Effective mass along ∇x from the ground state's density, in a hexagonal lattice with space group P6/mmm

In the infinite continuum, H = −∇² + (∇²√ρ)/√ρ has ground state √ρ, where

ρ = 1 − 0.3 C₁
C₁ = [cos x + cos y + cos(x − y)] cos z

The coordinates are the phases of the reciprocal basis vectors, in which ∇² = ∂x² + ∂x∂y + ∂y² + 0.25∂z². For small k along ∇x the lowest band is φ|k|². Bound φ = m/m*, which is also a mean-field condensate's superfluid fraction at this density.

Bounds are rounded outwards (lower ones down, upper ones up). Percentages come from the printed numbers.

For periodic u, the state √ρ exp(iκ(x + u)) has energy κ²J, where J = ⟨ρ|∇(x + u)|²⟩ is a mean over the cell. The best u is exact to order κ², so φ = min J. Term by term, 0.1 ≤ ρ ≤ 1.9, so φ ≥ 0.1. By Cauchy–Schwarz, any conserved current also gives a lower bound. A uniform one gives φ ≥ 1/⟨1/ρ⟩ ≥ 0.90. At fixed x, ρ averages to 1, so no u(x) improves on φ ≤ 1.

Any u has a residual r = ∇·ρ∇(x + u), and correcting it would lower J by exactly ⟨r (−∇·ρ∇)⁻¹ r⟩. Replacing ρ there by its extremes puts the minimum between J − R/0.1 and J − R/1.9, where R = ⟨r (−∇²)⁻¹ r⟩. These twelve waves are needed, with −∇²f = tf:

wave | t | mean square
f₁ = sin x cos z | 1.25 | 1/4
f₂ = sin y cos z + sin(x − y) cos z | 1.25 | 1/2
f₃ = sin x | 1 | 1/2
f₄ = sin y + sin(x − y) | 1 | 1
f₅ = sin x cos 2z | 2 | 1/4
f₆ = sin y cos 2z + sin(x − y) cos 2z | 2 | 1/2
f₇ = sin(2x − y) + sin(x + y) | 3 | 1
f₈ = sin 2x | 4 | 1/2
f₉ = sin(2x − y) cos 2z + sin(x + y) cos 2z | 4 | 1/2
f₁₀ = sin 2y + sin(2x − 2y) | 4 | 1
f₁₁ = sin 2x cos 2z | 5 | 1/4
f₁₂ = sin 2y cos 2z + sin(2x − 2y) cos 2z | 5 | 1/2

∇x·∇C₁ = −f₁ − 0.5 f₂. So u = 0 has r = 0.3 f₁ + 0.15 f₂ and R = 0.3²×(1/4)/1.25 + 0.15²×(1/2)/1.25 ≈ 0.02700, giving 0.730 ≤ φ ≤ 0.986, which gains nothing from below. Next vary u in f₁ and f₂.

−∇·(C₁∇f₁) = (1/8) f₄ + (1/4) f₆ + (3/8) f₇ + (1/2) f₈ + (1/2) f₉ + (5/8) f₁₁
−∇·(C₁∇f₂) = (1/4) f₃ − (1/8) f₄ + (1/2) f₅ − (1/4) f₆ + (3/8) f₇ + (1/2) f₉ + (1/2) f₁₀ + (5/8) f₁₂

With coefficients c₁ and c₂, J = 1 − 0.15 c₁ − 0.15 c₂ + 0.3125 c₁² + 0.625 c₂². Near its minimum, u = 0.24 f₁ + 0.12 f₂ has J ≈ 0.9730 and
r = 0.009 f₃ + 0.0045 f₄ + 0.018 f₅ + 0.009 f₆ + 0.0405 f₇ + 0.036 f₈ + 0.054 f₉ + 0.018 f₁₀ + 0.045 f₁₁ + 0.0225 f₁₂.
Then R ≈ 0.001428 (its largest parts being 38% from f₇, 26% from f₉ and 11% from f₈), so 0.958 ≤ φ ≤ 0.973. The best u has the symmetry of ∇x·∇ρ, and all such waves up to a cutoff give:

symmetrized waves in u | J ≤ | φ ≥ | φ ≤ | width/(1 − φ) | time
4 with t ≤ 1.25 | 0.973 | 0.959 | 0.973 | 49% | 1 ms
10 with t ≤ 3.25 | 0.9724 | 0.9637 | 0.9719 | 28% | 4 ms
22 with t ≤ 6.25 | 0.9714 | 0.9701 | 0.9713 | 4.2% | 2 ms
50 with t ≤ 10.25 | 0.97120 | 0.97098 | 0.97119 | 0.73% | 15 ms
119 with t ≤ 19.25 | 0.971159 | 0.971127 | 0.971157 | 0.10% | 8 ms
262 with t ≤ 33.25 | 0.9711524 | 0.9711493 | 0.9711522 | 0.010% | 20 ms
581 with t ≤ 58 | 0.97115171 | 0.97115149 | 0.97115170 | 0.00073% | 71 ms

So 1.02970524 ≤ m*/m ≤ 1.02970547. Second order in ρ − 1 gives 1 − 0.02700, which is provably too high, by about 6.4% of 1 − φ. Along ∇z, φ lies in [0.9858, 0.9859], so that direction is lighter.

Changing the modulation gives:

ρ | second order | certified φ
1 − 0.15 C₁ | 0.9933 | [0.9931, 0.9932]